The hyperfine ground state of a quantum dot with 119 nuclei

A spin 1/2, S₁, has H = Σ A S₁·I (model values, MHz) with 1 × ⁷⁵As (I = 3/2, A = 40), 6 × ¹¹⁵In (I = 9/2, A = 30), 6 × ²⁷Al (I = 5/2, A = 20), 6 × ⁷¹Ga (I = 3/2, A = 12) and 100 × ⁷¹Ga (I = 3/2, A = 10). Bound the lowest energy E₀.

Bounds are rounded outwards (lower ones down, upper ones up), term by term in the sums for δ and for the coupled state. Errors come from the printed bounds.

E₀ is at least the sum of the minima of H's parts, and for spins a ≤ b a dot product lies between −a(b+1) and ab. Nucleus by nucleus, E₀ ≥ −40×(1/2)×(3/2 + 1) − 6×30×(1/2)×(9/2 + 1) − 6×20×(1/2)×(5/2 + 1) − 6×12×(1/2)×(3/2 + 1) − 100×10×(1/2)×(3/2 + 1) = −2095.

Call the groups' total spins S₂ to S₆. A star of bonds has no sign problem, so by Perron–Frobenius the ground state has each at its largest size, K = 3/2 for S₂, 6×9/2 = 27 for S₃, 6×5/2 = 15 for S₄, 6×3/2 = 9 for S₅ and 100×3/2 = 150 for S₆. Lieb–Mattis gives its total spin, S = |3/2 + 27 + 15 + 9 + 150 − 1/2| = 202. The collinear state gives E₀ ≤ −(1/2)×(40×3/2 + 30×27 + 20×15 + 12×9 + 10×150) = −1389, and group by group E₀ ≥ −40×(1/2)×(3/2 + 1) − 30×(1/2)×(27 + 1) − 20×(1/2)×(15 + 1) − 12×(1/2)×(9 + 1) − 10×(1/2)×(150 + 1) = −1445.

Slice the couplings into nested layers, each with one coupling to a sum of spins S(…):
  10 S₁·S₂ ≥ −10×(1/2)×(3/2 + 1) = −12.5
  10 S₁·S(2,3) ≥ −10×(1/2)×(57/2 + 1) = −147.5
  8 S₁·S(2,3,4) ≥ −8×(1/2)×(87/2 + 1) = −178
  2 S₁·S(2,3,4,5) ≥ −2×(1/2)×(105/2 + 1) = −53.5
  10 S₁·S(2…6) ≥ −10×(1/2)×(405/2 + 1) = −1017.5
So E₀ ≥ −1409.

For spin 1/2 and A > 0 the ground state has every group up and the central spin down, mixed with single flip-flops. Its energy is −ΣAK/2 − δ, where the secular equation reads δ = Σ A²K/(2ΣAK + 2δ − A). Here 2ΣAK = 5556 and A²K = 40²×3/2 = 2400, 30²×27 = 24300, 20²×15 = 6000, 12²×9 = 1296, 10²×150 = 15000. The right side falls with δ, so upper and lower bounds alternate, starting from half the largest A:
  δ ≤ 20 gives δ ≥ 2400/5556 + 24300/5566 + 6000/5576 + 1296/5584 + 15000/5586 ≥ 0.431 + 4.365 + 1.076 + 0.232 + 2.685 = 8.789
  δ ≥ 8.789 gives δ ≤ 2400/5533.578 + 24300/5543.578 + 6000/5553.578 + 1296/5561.578 + 15000/5563.578 ≤ 0.434 + 4.384 + 1.081 + 0.234 + 2.697 = 8.83
So E₀ ≥ −(5556/4 + 8.83) = −1397.83, and E₀ ≤ −1397.789.

From above, couple spins of sizes a and b to c (a ⊗ b → c), step by step. In a coupled state Sᵢ acts as gᵢS(X) (projection theorem), with g = 1 at first. Joining X to Y adds the energy G times the product S(X)·S(Y), where G = Σ A gᵢgⱼ over the bonds between them:
  Align S(2…6) to 405/2: g = 1/135 for spin 3/2, 2/45 for spin 9, 2/27 for spin 15, 2/15 for spin 27 and 20/27 for spin 150.
  S₁ with S(2…6), 1/2 ⊗ 405/2 → 202: product (41006 − 0.75 − 41208.75)/2 = −101.75, G = 40×(1/135) + 30×(2/15) + 20×(2/27) + 12×(2/45) + 10×(20/27) = 1852/135, energy < −1395.8.
So E₀ ≤ −1395.8, with S = 202.

Diagonalizing 6 states certifies −1397.8266 ≤ E₀ ≤ −1397.8265 MHz. Measured from the upper end, and relative to the 8.8265 that it gains below the collinear state, the errors are 7899% for nuclei, 534% for groups, 127% for layers, 0.040% for δ's lower bound on E₀ and 23% for the coupled state. At total Sᶻ = 202, ⟨Sᶻ⟩ ≈ −0.497 for S₁, 1.500 for S₂, 26.998 for S₃, 15.000 for S₄, 9.000 for S₅ and 149.999 for S₆.